Bound states of a waveguide link with two leads

· · ↑ · ↑ ·
· · A B C ·
· · · D E ·
· F G H I J
K L · M · ·
N · · · · ·

The lettered columns are 3, 1, 1, 3, 2 and 2 wide, and the rows, from the top, 2, 1, 3, 3 and 2 high. Each arrow continues its row or column to infinity. With hard walls, bound the eigenvalues λₙ of −∇² below the continuum.

Bounds are rounded outwards (lower ones down, upper ones up). Gaps and binding energies come from the printed numbers.

The leads are 1 and 2 wide, so the continuum's edge is π²/4 = 2.467401. Hersch's method gives each shared border its own number p, and adds p∫ψ² over that border to the energy on one side and −p∫ψ² on the other, which changes nothing in total. Each piece then separates into intervals with these Robin coefficients at their ends (∞ at walls), and λ₁ is at least the lowest piece's level. The table gives each interval's two coefficients and its ground state, with rounded constants and coordinates measured within the piece, and adds up the exact levels, each rounded down.

piece | x ends: ground state | y ends: ground state | level ≥
A | (∞, −1.42): sinh(1.17x) | (∞, 3.07): sin(1.36y) | −1.371 + 1.855 = 0.484
B | (1.42, 0.08): sin(0.472x + 0.32) | (−0.32, ∞): sin(0.501(2−y)) | 0.223 + 0.251 = 0.474
C | (−0.08, ∞): sin(0.731(2−x)) | (−0.42, 1.41): sinh(0.243(2−y) + 0.17) | 0.534 − 0.059 = 0.475
D | (∞, 0.2): sin(0.627x) | (−0.18, 0.32): cos(0.281y + 0.57) | 0.392 + 0.078 = 0.470
E | (−0.2, ∞): sin(0.632(2−x)) | (−0.24, 0.42): sin(0.273(1−y) + 0.58) | 0.399 + 0.074 = 0.473
F | (∞, −1.1): sinh(0.553x) | (1.69, ∞): sin(0.886(3−y)) | −0.307 + 0.785 = 0.478
G | (1.1, −0.84): sinh(0.783x + 0.89) | (∞, ∞): sin(πy/3) | −0.613 + 1.096 = 0.483
H | (0.84, 0.25): sin(0.499x + 0.54) | (0.8, 0.18): sin(0.469y + 0.53) | 0.249 + 0.219 = 0.468
I | (−0.25, 0.86): sin(0.252(2−x) + 0.29) | (∞, 0.24): sin(0.643y) | 0.063 + 0.413 = 0.476
J | (−0.86, ∞): sinh(0.790(2−x)) | (∞, ∞): sin(πy/3) | −0.625 + 1.096 = 0.471
K | (∞, −0.48): sinh(0.400x) | (0.86, ∞): sin(0.798(3−y)) | −0.161 + 0.636 = 0.475
L | (0.48, ∞): sin(1.83(1−x)) | (∞, −1.69): sinh(1.69y) | 3.340 − 2.856 = 0.484
M | (∞, ∞): sin(πx/3) | (∞, −0.8): sinh(0.786y) | 1.096 − 0.618 = 0.478
N | (∞, ∞): sin(πx/3) | (∞, −0.86): sinh(0.790y) | 1.096 − 0.625 = 0.471

The lead at A, with p = −3.07, has π² − 3.07² ≥ 0.444 and the lead at C, with p = −1.41, has π²/4 − 1.41² ≥ 0.479. So λ₁ ≥ 0.444.

Cutting off a lead 1.5 widths down with a Robin wall of coefficient κ leaves a tail that costs at least its threshold minus κ². So λₙ is at least the smaller of that and the cut region's n-th level, which finite elements bound by Lehmann–Goerisch. The same functions, with tails that decay at the rate κ, give upper bounds. Binding is the edge minus the upper bound.

n | widest lead's κ | lower | upper | binding/edge | gap/binding
1 | 1.394 | 0.521335 | 0.521339 | 78.9% | 0.00021%
2 | 1.182 | 1.06816 | 1.06819 | 56.7% | 0.0021%
3 | 1.114 | 1.22422 | 1.22424 | 50.4% | 0.0016%
4 | 1.085 | 1.28844 | 1.28846 | 47.8% | 0.0017%
5 | 0.8793 | 1.69389 | 1.69391 | 31.3% | 0.0026%
6 | 0.7028 | 1.97327 | 1.97330 | 20.0% | 0.0061%
7 | 0.6628 | 2.02792 | 2.02795 | 17.8% | 0.0068%
8 | 0.2852 | 2.38598 | 2.38601 | 3.30% | 0.037%
9 | 0.09608 | 2.458102 | 2.458157 | 0.37% | 0.59%

Neumann cuts at the arrows' tails (Robin ones in narrower leads) leave level 10 at or above 2.762, so exactly nine levels lie below the edge. The maps give the trial probabilities in percent (uncertified), with the sign of ψ, or ± where both signs matter.

n = 1, with under 1% in the leads:
 ·  · <1  8  4  ·
 ·  ·  · 15  6  ·
 · <1  2 45 17  1
<1 <1  ·  2  ·  ·
<1  ·  ·  ·  ·  ·

n = 2, with under 1% in the leads:
  ·   ·  <1 −14 −10   ·
  ·   ·   ·  −7  −7   ·
  ·  +1  +6 +38  ±3  <1
 <1  <1   · +14   ·   ·
 <1   ·   ·   ·   ·   ·

n = 3, with under 1% in the leads:
  ·   ·  <1  <1  <1   ·
  ·   ·   ·  <1  <1   ·
  ·  <1  <1  <1  <1  <1
+77  +5   ·  <1   ·   ·
+18   ·   ·   ·   ·   ·

n = 4, with under 1% in the leads:
  ·   ·  <1 −14  −1   ·
  ·   ·   ·  −9  +1   ·
  ·  −1  −3 ±13 +44 +14
 <1  <1   ·  <1   ·   ·
 <1   ·   ·   ·   ·   ·

n = 5, with 1% in the leads:
  ·   ·  <1  +4 +10   ·
  ·   ·   ·  ±3  +2   ·
  ·  −1  −4 ±20  ±1  <1
 <1  <1   · +54   ·   ·
 <1   ·   ·   ·   ·   ·

n = 6, with 3% in the leads:
  ·   ·  <1  ±5 +17   ·
  ·   ·   ·  −5  +3   ·
  ·  +7 +23 ±25  ±5  +6
 <1  <1   ·  ±1   ·   ·
 <1   ·   ·   ·   ·   ·

n = 7, with 1% in the leads:
  ·   ·  +1 +26  −6   ·
  ·   ·   ·  ±8  −5   ·
  ·  <1  <1  ±9 ±13 +25
 <1  <1   ·  +6   ·   ·
 <1   ·   ·   ·   ·   ·

n = 8, with under 1% in the leads:
  ·   ·  <1  <1  <1   ·
  ·   ·   ·  <1  <1   ·
  ·  <1  <1  <1  <1  <1
±41  −7   ·  <1   ·   ·
+52   ·   ·   ·   ·   ·

n = 9, with 36% in the leads:
  ·   ·  <1  −6  −8   ·
  ·   ·   ·  +3  +5   ·
  ·  +1  +3 ±16  ±7  −1
 <1  <1   · +14   ·   ·
 <1   ·   ·   ·   ·   ·